Stark shift of HSrCl at 2 kV/cm

Treat HSrCl as a rigid rotor with principal axes a, b and c, ignoring nuclear spin. Its calculated dipole (B3LYP/def2-TZVPPD) is 3.73 D along the a axis and 5.05 D along the b axis. With no angular momentum about the field, a state is a function of the field's direction n = (x, y, z) in the frame (a, b, c). In GHz, with its rounded rotational constants, a coupling of 0.5034 per D·kV/cm and L = −i n×∇ on the unit sphere,

H = 193.1 L_x² + 2.865 L_y² + 2.823 L_z² − 3.76x − 5.08y.

Bound its lowest eigenvalue E, and how well 2 kV/cm orients the dipole. All claims are about this model, not about experiment.

Bounds, including derived ones and any figure marked "at least", are rounded outwards (lower ones down, upper ones up), and the field term's minimum is rounded down. Gaps and percentages come from the printed bounds.

The field term alone gives E ≥ −6.32013. To use the kinetic energy, take Barta's bound E ≥ min Hψ/ψ with ψ = exp(k·n). The linear part of this local energy is (5.688k_x − 3.76)x + (195.923k_y − 5.08)y, when k_z = 0, and the rest is −193.1(n×k)_x² − 2.865(n×k)_y² − 2.823(n×k)_z². Cancelling the linear part, with k ≈ (0.661, 0.0259, 0), proves E ≥ −1.382. The better choice k = (0.52, 0.0257, 0) has

Hψ/ψ ≈ −0.8022x − 0.0448y − 0.0019x² + 0.0755xy − 0.7633y² − 0.9022z².

Add 0.903(x² + y² + z² − 1), which is zero, and complete the squares:

0.9011(x + 0.04187y − 0.4451)² + 0.1381(y − 0.04053)² + 0.0007634z² − 1.0818.

Done in exact fractions, this gives E ≥ −1.082.

From above, k = (0.6, 0.026, 0) has |⟨n⟩| = coth 2|k| − 1/(2|k|) = 0.366492, with |k| = 0.600563, and energy (0.366492/0.600563)(2.844·0.6² + 97.9615·0.026² − 3.76·0.6 − 5.08·0.026). Hence E ≤ −0.7921.

For a convergent ladder, keep the spherical harmonics up to J, and within the rest replace the field term by its minimum, about −6.32013. That lowers H and leaves only shell J + 1 coupled; higher shells lie above 2.823(J + 2)(J + 3) − 6.32013. At J = 0 the coupled levels solve E = −3.76²/[3(−0.632 − E)] − 5.08²/[3(189.603 − E)], the rest of shell 1 lies at 189.645, and the bound is the least of all these.

J | lower | Ritz (upper) | gap/|E| | time
0 | −2.6 | 0 | 326% | 5 ms
1 | −0.809 | −0.773 | 4.5% | 8 ms
2 | −0.79680 | −0.79663 | 0.021% | 5 ms
3 | −0.79676672 | −0.79676649 | 2.9×10⁻⁵% | 5 ms
4 | −0.79676670 | −0.79676669 | 1.3×10⁻⁶% | 8 ms

So the exponentials miss E by 36% from below and 0.59% from above, and the ladder passes them at J = 1 and J = 2. Second-order perturbation theory, −(3.76²/5.688 + 5.08²/195.923)/3 = −0.8724, is too low by at least 0.075. Harmonic libration about the field, with quanta 5.974 and 39.87, gives half their sum less 6.32013, or 16.6019, too high by at least 17. Taken alone, the dipole along a gives [−0.75626, −0.75625] and the dipole along b gives [−0.043920, −0.043919]; their sum is too low by at least 0.0034.

E is concave in the field, and its slope against the relative field is −√(3.76² + 5.08²)⟨cos⟩, for the angle between dipole and field. At 1.98 and 2.02 kV/cm it is at least −0.78213 and −0.81152, against at most −0.79676 midway. So (−0.78213 + 0.79676)/0.01 ≤ √(3.76² + 5.08²)⟨cos⟩ ≤ (−0.79676 + 0.81152)/0.01, and for HSrCl ⟨cos⟩ lies in [0.2314, 0.2336]. The last Ritz state has ⟨n⟩ = (0.369, 0.016, 0), uncertified, for a dipole along (0.595, 0.804, 0). The next eigenvalue of this H, 5.688 above E without a field, lies in [6.081224, 6.081225] by the last row's matrices, which is 6.87799 to 6.87800 above it.

Gaps and ratios use the printed bounds unless stated. Intermediate decimals and uncertified values are each rounded from full precision, but the libration estimate uses the printed ones. The comparisons with E use the table's best bounds, which are tighter than the worked exponentials'.